Bounds on the magnetization curve of the spin-1/2 Heisenberg antiferromagnet on the frustrated bilayer J₁–J₂ square lattice, J = (1, 1, 1, 1, 1)

Spins 1/2 sit on the infinite frustrated bilayer J₁–J₂ square lattice. Its 2D cell has two sites (A1, A2), and A1(1,0) is A1 shifted by (1,0) cells. Each cell's 17 bonds form five symmetry classes:
class 1, J₁ = 1: A1–A1(1,0), A1–A1(0,1), A2–A2(1,0), A2–A2(0,1) (in a layer, making separate nets)
class 2, J₂ = 1: A1–A1(1,1), A1–A1(1,−1), A2–A2(1,1), A2–A2(1,−1) (in a layer, making separate nets)
class 3, J₃ = 1: A1–A2 (rungs, making dimers)
class 4, J₄ = 1: A1–A2(1,0), A1–A2(−1,0), A1–A2(0,1), A1–A2(0,−1) (diagonals between the layers, making separate nets)
class 5, J₅ = 1: A1–A2(1,1), A1–A2(1,−1), A1–A2(−1,1), A1–A2(−1,−1) (diagonals between the layers, making separate nets)
H = Σ J Sᵢ·Sⱼ − h Σ Sᶻᵢ counts each bond once, with ħ = 1. Bound the ground-state energy per site e at every h ≥ 0, and the field h* at which all spins become polarized.

Decimal bounds and ranges are rounded outwards (lower ends down, upper ends up). Gaps come from the rounded bounds.

Let c₁, c₂, c₃, c₄, c₅ be the mean of ⟨S·S⟩ over each class, and m that of ⟨Sᶻ⟩. Then e = 2c₁ + 2c₂ + (1/2)c₃ + 2c₄ + 2c₅ − hm. A piece with total spin T has Tᶻ ≤ T, so any rising line under its levels, plotted against T, is an operator inequality in Tᶻ. Averaged over the piece's symmetry copies, it holds for these means in any state. S₁, S₂, … are a piece's spins as listed, and a sum of spins shares its letter with its quantum number.

The bond A1–A1(1,0) has levels −3/4, 1/4 at T = 0, 1, so c₁ ≥ max[−3/4, 2m − 3/4].
The bond A1–A1(1,1) likewise gives c₂ ≥ max[−3/4, 2m − 3/4].
The bond A1–A2 likewise gives c₃ ≥ max[−3/4, 2m − 3/4].
The bond A1–A2(1,0) likewise gives c₄ ≥ max[−3/4, 2m − 3/4].
The bond A1–A2(1,1) likewise gives c₅ ≥ max[−3/4, 2m − 3/4].
(a) On the 6-site simplex {A1, A2, A2(1,0), A2(0,−1), A1(1,−1), A2(1,−1)}, T = S₁+…+S₆ gives (the sum of all pairs' products among S₁, S₂, S₃, S₄, S₅, S₆) = (1/2)T(T+1) − 9/4. Its lowest level for each T is −9/4, −5/4, 3/4, 15/4 at T = 0, 1, 2, 3, and Tᶻ averages to 6m. So
  4c₁ + 3c₂ + 2c₃ + 4c₄ + 2c₅ ≥ max[−9/4, 6m − 9/4, 12m − 13/4, 18m − 21/4].
(b) On the eight-arm star {A1, A1(1,1), A1(1,−1), A1(−1,1), A1(−1,−1), A2(1,1), A2(1,−1), A2(−1,1), A2(−1,−1)}, K = S₂+…+S₉ and T = S₁+K give S₁·K = (1/2)T(T+1) − (1/2)K(K+1) − 3/8. Its lowest level for each T is −1, −3/2, −2, −5/2, 2 at T = 1/2, 3/2, 5/2, 7/2, 9/2, and Tᶻ averages to 9m. So
  4c₂ + 4c₅ ≥ max[−5/2, (81/2)m − 73/4].

Minimizing e under these, with c₁ ≤ 1/4, c₂ ≤ 1/4, c₃ ≤ 1/4, c₄ ≤ 1/4, c₅ ≤ 1/4 and |m| ≤ 1/2, gives a broken line:
h | optimal c₁, c₂, c₃, c₄, c₅ | optimal m | e ≥
0 to 4 | 1/4, 1/8, 1/4, −21/32, −3/4 | 0 | −31/16
4 to 7 | 1/4, −5/24, 1/4, −31/96, −5/12 | 1/6 | −61/48 − (1/6)h
7 to 9 | 1/4, −5/16, 1/4, −9/64, −5/16 | 7/32 | −29/32 − (7/32)h
9 to 12 | 1/4, −1/12, 1/4, −1/12, −1/12 | 1/3 | 1/8 − (1/3)h
above 12 | 1/4, 1/4, 1/4, 1/4, 1/4 | 1/2 | 17/8 − (1/2)h
As e is concave in h, and its slope is at least −1/2, only the corners need proof, each by a positive combination of the inequalities:
  h = 0: e = (1/2)(−c₃) + (1/2)c₅ + (1/2)(4c₁ + 3c₂ + 2c₃ + 4c₄ + 2c₅) + (1/2)(c₂ + c₅) ≥ −1/8 − 3/8 − 9/8 − 5/16 = −31/16
  h = 4: e = (1/2)(−c₃) + (1/2)(c₅ − 2m) + (1/2)(4c₁ + 3c₂ + 2c₃ + 4c₄ + 2c₅ − 6m) + (1/2)(c₂ + c₅) ≥ −1/8 − 3/8 − 9/8 − 5/16 = −31/16
  h = 7: e = (1/2)(−c₃) + (1/2)(c₅ − 2m) + (1/2)(4c₁ + 3c₂ + 2c₃ + 4c₄ + 2c₅ − 12m) + (1/2)(c₂ + c₅) ≥ −1/8 − 3/8 − 13/8 − 5/16 = −39/16
  h = 9: e = (1/2)(c₂ − 2m) + (1/2)(−c₃) + (c₅ − 2m) + (1/2)(4c₁ + 3c₂ + 2c₃ + 4c₄ + 2c₅ − 12m) ≥ −3/8 − 1/8 − 3/4 − 13/8 = −23/8
  h = 12: e = (1/2)(c₂ − 2m) + (1/2)(−c₃) + (c₅ − 2m) + (1/2)(4c₁ + 3c₂ + 2c₃ + 4c₄ + 2c₅ − 18m) ≥ −3/8 − 1/8 − 3/4 − 21/8 = −31/8

Trial states give upper bounds. In the cone state the spins have azimuth 0° at A1, 0° at A2, advancing by 0° and 180° per cell along the axes, and one polar angle θ. So e ≤ −(7/8) sin²θ + (17/8) cos²θ − (1/2)h cos θ, which is least at cos θ = (1/12)h, up to 1.
State 1 has all spins up: c₁ = 1/4, c₂ = 1/4, c₃ = 1/4, c₄ = 1/4, c₅ = 1/4 and m = 1/2, so e ≤ 17/8 − (1/2)h.

The pieces are added one at a time below. Gaps are relative to 0.875, the size of the trial energy at h = 0. The last column is what the inequalities allow once e is at most the trial energy, before that is rounded.
h | e ≥ from bonds | with (a) | with (b) | e ≤ | gap | m over its saturated value
0 | −6.375 | −2.375 | −1.938 | −0.875 (cone) | 121% | ≤ 0.45
2 | −6.375 | −2.375 | −1.938 | −0.958 (cone) | 112% | ≤ 0.55
4 | −6.375 | −2.375 | −1.938 | −1.208 (cone) | 83% | ≤ 0.67
6 | −6.375 | −2.375 | −2.271 | −1.625 (cone) | 74% | ≤ 0.75
8 | −6.375 | −2.709 | −2.657 | −2.208 (cone) | 51% | 0.13 to 0.84
10 | −6.375 | −3.209 | −3.209 | −2.958 (cone) | 29% | 0.34 to 0.92

Above h = 12 the lower bound equals the polarized state's energy, so h* ≤ 12. The cone is lower than that state up to h = 12. So h* = 12 exactly.